Bottom of the lowest band, from local energies, in a simple cubic lattice with space group Pn3̄

A particle in the infinite continuum has H = −∇² + V, where

V = −0.5 C₁ + 4 C₂ − 0.3 C₃
C₁ = cos(x + y) − cos(x − y) + cyclic
C₂ = cos x cos y cos z
C₃ = cos(3x + y) − cos(3x − y) + cyclic

Lengths are in units of a/2π and energies of (2πħ/a)²/2m, for a cube of side a. Reciprocal vectors G = (h, j, l) have integer entries, and |G|² = h² + j² + l². Bound the least energy E₀, which is measured from V's mean. “+ cyclic” adds the two images, under x → y → z → x, of all the terms before it in its sum.

Bounds are rounded outwards (lower ones down, upper ones up). Percentages come from the printed numbers.

Term by term V ≥ −(0.5×6 + 4×1 + 0.3×6) = −8.8, and subdividing the cell proves V ≥ v = −4.01. To improve on E₀ ≥ −4.01, write H = (∇ + ∇S)†·(∇ + ∇S) + ε, with S real and periodic. Here ε = V + ∇²S − |∇S|² is the local energy of exp(−S). The first term is nonnegative and annihilates exp(−S), so min ε ≤ E₀ ≤ max ε (Barta).

Build S from C₁, C₂ and C₃. Each symmetrized wave C below has −∇²C = tC, so its coefficient in ∇Cᵢ·∇Cⱼ is that in CᵢCⱼ times (tᵢ + tⱼ − t)/2.

wave | t | size at most
C₁ | 2 | 6
C₂ | 3 | 1
C₃ | 10 | 6
C₄ = cos 2x + cos 2y + cos 2z | 4 | 3
C₅ = cos 2x sin y sin z + cyclic | 6 | 3
C₆ = cos(2x + 2y) + cos(2x − 2y) + cyclic | 8 | 6
C₇ = sin 2x sin 2y cos z + cyclic | 9 | 3
C₈ = cos(3x + z) − cos(3x − z) + cyclic | 10 | 6
C₉ = cos 2x cos 2y cos 2z | 12 | 1
C₁₀ = sin 3x cos 2y sin z + cyclic | 14 | 3
C₁₁ = cos 4x + cos 4y + cos 4z | 16 | 3
C₁₂ = cos 4x sin y sin z + cyclic | 18 | 3
C₁₃ = cos(4x + 2y) + cos(4x − 2y) + cyclic | 20 | 6
C₁₄ = sin 4x sin 2y cos z + cyclic | 21 | 3
C₁₅ = cos 4x sin y sin 3z + cyclic | 26 | 3
C₁₆ = cos 6x + cos 6y + cos 6z | 36 | 3
C₁₇ = cos(6x + 2y) + cos(6x − 2y) + cyclic | 40 | 6

C₁² = 3 − 2 C₁ − 2 C₄ − 4 C₅ + (1/2) C₆, so |∇C₁|² = 6 − 2 C₁ + 4 C₅ − C₆
C₁C₂ = −(1/2) C₇, so ∇C₁·∇C₂ = C₇
C₁C₃ = C₄ + 2 C₅ − (1/2) C₆ − C₈ − 2 C₁₀ − C₁₁ − 2 C₁₂ + (1/2) C₁₃, so ∇C₁·∇C₃ = 4 C₄ + 6 C₅ − C₆ − C₈ + 2 C₁₀ + 2 C₁₁ + 6 C₁₂ − 2 C₁₃
C₂² = 1/8 + (1/8) C₄ + (1/16) C₆ + (1/8) C₉, so |∇C₂|² = 3/8 + (1/8) C₄ − (1/16) C₆ − (3/8) C₉
C₂C₃ = −(1/2) C₇ − (1/2) C₁₄, so ∇C₂·∇C₃ = −C₇ + 2 C₁₄
C₃² = 3 − C₄ + 4 C₁₀ − 4 C₁₅ − C₁₆ + (1/2) C₁₇, so |∇C₃|² = 30 − 8 C₄ + 12 C₁₀ + 12 C₁₅ + 8 C₁₆ − 5 C₁₇

For S = s₁C₁ + s₂C₂ + s₃C₃, ε has mean −6 s₁² − 0.375 s₂² − 30 s₃², and its terms include C₁ times −0.5 − 2 s₁ + 2 s₁², C₂ times 4 − 3 s₂ and C₃ times −0.3 − 10 s₃.

The coefficients −0.25, 4/3 and −0.03 would make ∇²S cancel V. Tuned for a term-by-term estimate, S = −0.11 C₁ + 0.72 C₂ − 0.03 C₃ gives
ε = −0.294 − 0.2558 C₁ + 1.84 C₂ − 0.084 C₄ − 0.088 C₅ + 0.0511 C₆ + 0.1152 C₇ + 0.0066 C₈ + 0.1944 C₉ − 0.024 C₁₀ − 0.0132 C₁₁ − 0.0396 C₁₂ + 0.0132 C₁₃ + 0.0864 C₁₄ − 0.0108 C₁₅ − 0.0072 C₁₆ + 0.0045 C₁₇.
The waves add up to at most 5.4268 in size, so E₀ ≥ −5.721, which is no better than v.

Tuned for the true minimum, S = −0.11 C₁ + 0.97 C₂ − 0.023 C₃ gives
ε = −0.4413075 − 0.2558 C₁ + 1.09 C₂ − 0.07 C₃ − 0.1336205 C₄ − 0.07876 C₅ + 0.07596625 C₆ + 0.16878 C₇ + 0.00506 C₈ + 0.3528375 C₉ − 0.016468 C₁₀ − 0.01012 C₁₁ − 0.03036 C₁₂ + 0.01012 C₁₃ + 0.08924 C₁₄ − 0.006348 C₁₅ − 0.004232 C₁₆ + 0.002645 C₁₇.
Subdivision proves −1.393 ≤ ε ≤ 1.36 everywhere.

Since min ε is concave in S, it can be maximized numerically, and then proved by subdivision. The listed waves join S in order of their terms' sizes in the last ε above. The shortfall is measured from the upper end of −0.876 ≤ E₀ ≤ −0.875, which Ritz's method and a Schur complement give in 498 fully symmetric functions (the ground state is positive, so it has that symmetry).

waves in S | rounded coefficients of C₁, C₂, C₃ | E₀ ≥ | relative shortfall | time
C₁, C₂ and C₃ | −0.10, 0.97, −0.024 | −1.392 | 59% | 0.5 s
+ C₆, C₇ | −0.10, 1.1, −0.03 | −1.261 | 44% | 4.5 s
+ C₄, C₉, C₁₄ | −0.13, 1.2, −0.03 | −1.018 | 16% | 0.6 s
+ C₅, C₈, C₁₀, C₁₂, C₁₃ | −0.13, 1.2, −0.03 | −1.000 | 14% | 0.7 s
+ C₁₁, C₁₅, C₁₆, C₁₇ | −0.14, 1.2, −0.03 | −0.979 | 12% | 0.9 s

The dual of the first row minimizes the energy over densities subject only to the uncertainty relation ⟨−∇²⟩ ≥ ⟨C₁⟩²/⟨6 − 2 C₁ + 4 C₅ − C₆⟩ and those for other mixtures of C₁, C₂ and C₃. These means are uncertified:

mean of | relaxed density | ground state
C₁ | 0.33 | 0.50
C₂ | −0.47 | −0.32
C₃ | 0.29 | 0.19
−∇² | 0.75 | 0.72

Second-order perturbation theory gives −0.5²×3/2 − 4²×(1/8)/3 − 0.3²×3/10 ≈ −1.069, which is provably too low, by about 22% of |E₀|.